CH₃ torsion in 2-methylimidazole: the A–E splitting

The CH₃ group of 2-methylimidazole (SMILES Cc1ncc[nH]1) turns about its C–C bond. In cm⁻¹, on 2π-periodic functions,

H = −5.58 d²/dφ² + V, V = 106(1 − cos 3φ)/2 − 14(1 − cos 6φ)/2.

V was fitted to MP2/def2-TZVP energies along a relaxed scan, and F = 5.58 comes from the reduced moment of inertia; the rounded numbers define H.

H mixes the waves exp(imφ) only within a class of m modulo 3. Let E_A and E_E be the lowest levels for m ≡ 0 and m ≡ 1, and bound δ = E_E − E_A. All claims are about this model, not about experiment.

Bounds, including derived ones, are rounded outwards (lower ones down, upper ones up). Widths, ratios and the difference of two Ritz values come from the printed numbers.

With c = cos 3φ, V = 39 − 53c + 14c² ≥ 0. The positive function exp(bc) has local energy Hψ/ψ = V + 50.22(bc − b²(1 − c²)). At b = 0.46 that is 28.37345 − 29.8988c + 24.62655c², least at c = 0.607, so by Barta's inequality both levels are at least 19.29.

In plane waves the diagonal is 5.58m² + 46, and m is coupled to m ± 3 by −26.5 and to m ± 6 by 3.5. For E_E keep the 3 waves m = −2, 1, 4, whose diagonal entries are 68.32, 51.58, 135.28. The lowest eigenvector of this block is about (0.532, 0.825, 0.187), and gives E_E ≤ 28.48.

Since V ≥ 0 and E_E ≤ 28.5, on the omitted waves H − E_E is at least the diagonal matrix 5.58m² − 28.5, which is 111 at m = −5, 244.92 at m = 7, 328.62 at m = −8 and 529.5 at m = 10, and larger beyond. Eliminating them (a Schur complement) therefore takes at most Σₘ H_am H_mb/(5.58m² − 28.5) from the block, as a matrix in a and b. The corners lose 26.5²/111 + 3.5²/328.62 = 6.3639 at m = −2 and 26.5²/244.92 + 3.5²/529.5 = 2.8904 at m = 4; the off-diagonal entries beside them lose −0.836 and −0.379, and the diagonal loses 0.160 at m = 1. With 27.19 subtracted from its diagonal, the lowered block has the positive pivots 34.77, 5.284, 0.0013. So E_E ≥ 27.19.

Keeping more waves of least |m| in each class gives:

waves | E_A | E_E | δ | width/final δ | time
1 | [−287, 46] | ≤ 51.6 | no bound | – | 3 ms
3 | [26.389, 26.752] | [27.19, 28.48] | [0.4, 2.1] | 1.5 | 9 ms
5 | [26.4723, 26.4735] | [27.60231, 27.60284] | [1.1288, 1.1306] | 0.0016 | 20 ms
7 | [26.472472, 26.472508] | [27.60235, 27.60247] | [1.12984, 1.13000] | 0.00014 | 30 ms
9 | [26.472474, 26.472475] | [27.602360, 27.602361] | [1.129885, 1.129887] | 1.8×10⁻⁶ | 40 ms

With 1 wave the omitted floor, 22.32 at |m| = 2, is not above the rounded upper bound 51.6, so E_E has no Schur bound. Barta's bound misses E_A by 7.2, or 6.4 times δ, and the Schur bound overtakes it with 3 waves. The two levels' brackets separate with 3 waves. The difference of two Ritz values is no bound: with 1 wave it is 5.6. For 2-methylimidazole the splitting is 33.873 to 33.874 GHz, 0.202 of the free rotor's value 5.58 cm⁻¹.

Changing one thing at a time:

change | waves | E_A | δ | lower end/1.129885
CD₃ (F = 2.95) | 9 | [19.723, 19.724] | [0.1340, 0.1341] | 0.119
CT₃ (F = 2.07) | 11 | [16.517, 16.518] | [0.02980, 0.02981] | 0.0264
cos 6φ term dropped | 7 | [32.271, 32.272] | [1.02324, 1.02330] | 0.906
coefficient 106 lowered to 90 | 7 | [23.098, 23.099] | [1.516, 1.517] | 1.34
coefficient 106 raised to 120 | 9 | [29.171, 29.172] | [0.8774, 0.8775] | 0.777

Without the term in cos 6φ H is Mathieu's operator with q = 106/50.22 ≈ 2.11071. The deep-well formula 301.32·√(2/π)·q^(3/4)·exp(−4√q) gives 1.260, which is 1.23 times the certified 1.02324.

Gaps and ratios use the printed bounds unless stated. Intermediate decimals and uncertified values are each rounded from full precision. The final splitting is the row with 9 waves.